Ising model on the centred square lattice, with J₁, W and h

The infinite centred square lattice consists of the integer points (x, y), of type A where x + y is even and B where it is odd, with metric R² = x² + y². Each site has a spin σ = ±1, and H = Σ J σᵢσⱼ + Σ W σᵢσⱼσₖ − Σ h σᵢ, counting each pair once, with couplings labelled by symmetry class. W acts on every image of the right triangle (0,0), (1,0), (0,1) (2 per site).

class | R² | example | pairs per site
1 | 1 | (0,0) to (1,0), A–B | 2

Bound the ground-state energy per site, E₀, for (J₁, W, h) = (3, 1, 14), (−6, 1, 1) and (−4, 1, 3).

With spatial averages M = ⟨σ⟩, C = ⟨σᵢσⱼ⟩ and T = ⟨σᵢσⱼσₖ⟩, the energy per site is E = 2J₁C₁ + 2WT − (1/2)hM_A − (1/2)hM_B. An inequality that holds in every state of a small cluster can be averaged over all the cluster's symmetry images. That makes it a linear constraint on these moments in any configuration, periodic or not. Below, a, b, c, … are the values on a cluster's sites, in order, and brackets give the classes of their pairs. Each step adds a constraint that the last optimum violates, and minimizes E again. The steps were picked from a wider search, with the final certificate known.

For (3, 1, 14), E = −7M_A − 7M_B + 6C₁ + 2T. Term by term, E ≥ −22 at the moments (M_A, M_B, C₁, T) = (1, 1, −1, −1).
On the pair a (0,0), b (1,0) [types AB; in class 1], L₁ = ⟨(1−a)(1−b)⟩ = 1 − M_A − M_B + C₁ ≥ 0. It was −2 at the last optimum; now linear programming gives E ≥ −10 at (1, 1, 1, −1).
On the right triangle a (0,0), b (1,0), c (0,1) [types ABB], add these lines, whose means follow the arrows:
  −(b + c) → −2M_B
  −(ab + ac) → −2C₁
  2abc → 2T
Over 2³ states the least sum is −2, so L₂ = 1 − M_B − C₁ + T ≥ 0. It was −2; now E ≥ −9 at (1, 0, 0, −1).
The certificate is E + 9 = (13/2)L₁ + (1/2)L₂ + (1/2)(1 − M_A) + (3/2)(1 + T), in which no term is negative. From above, a search of periodic cells suggests σ = −1 only at (1,0), with periods (2,0), (0,2) (4-site √2×√2 cell). Per cell 4 of 8 pairs are antiparallel, which matches the optimum, so E₀ = −9.
Relative to the ordering energy (a uniformly random configuration’s energy minus this one’s), 9, the gap went 144%, 11%, 0, and dropping one constraint reopens it to 144% (L₁) or 11% (L₂). For general couplings the multipliers are (4J₁ + h)/4 on L₁, (h − 4J₁)/4 on L₂, (h − 4J₁)/4 on (1 − M_A) and (4J₁ + 8W − h)/4 on (1 + T). Varying h alone, the proof holds for 12 ≤ h ≤ 20. Below 12 the structure is beaten by σ = −1 on type A and σ = +1 on type B, with moments (−1, 1, −1, −1). Above 20 it is beaten by σ = +1 everywhere, with moments (1, 1, 1, 1).

For (−6, 1, 1), E = −(1/2)M_A − (1/2)M_B − 12C₁ + 2T. With L₁ and L₂, E ≥ −14 at (1, −1, 1, −1).
On the sites of L₁, L₃ = ⟨(1−a)(1+b)⟩ = 1 − M_A + M_B − C₁ ≥ 0. It was −2; now E ≥ −13 at (−1, −1, 1, −1).
The certificate is E + 13 = L₂ + (1/2)L₃ + (21/2)(1 − C₁) + (1 + T). Take σ = −1 everywhere. Per cell 0 of 4 pairs are antiparallel, which matches the optimum, so E₀ = −13.
Relative to the ordering energy, 13, the gap went 7.7%, 0, and dropping one constraint reopens it to 15% (L₂) or 7.7% (L₃). As M_B = −1 − L₂ + (1 − C₁) + (1 + T), and M_B ≥ −1 always, any configuration within ε of E₀ has −1 ≤ M_B ≤ −1 + ε.

For (−4, 1, 3), E = −(3/2)M_A − (3/2)M_B − 8C₁ + 2T. With L₁ to L₃, E ≥ −9 at (1, 1, 1, 1).
The certificate is E + 9 = 2L₂ + (1/2)L₃ + (1 − M_A) + (11/2)(1 − C₁). Take σ = +1 everywhere. Per cell 0 of 4 pairs are antiparallel, which matches the optimum, so E₀ = −9.
Relative to the ordering energy, 9, dropping one constraint reopens the gap to 44% (L₂) or 11% (L₃). For general couplings the multipliers are 2W on L₂, (4W − h)/2 on L₃, h − 2W on (1 − M_A) and (h − 4J₁ − 8W)/2 on (1 − C₁). Varying h alone, the proof holds for 2 ≤ h ≤ 4. Below 2 the structure is beaten by σ = −1 everywhere, with moments (−1, −1, 1, −1).

The searches whose results were kept took 0.4 s.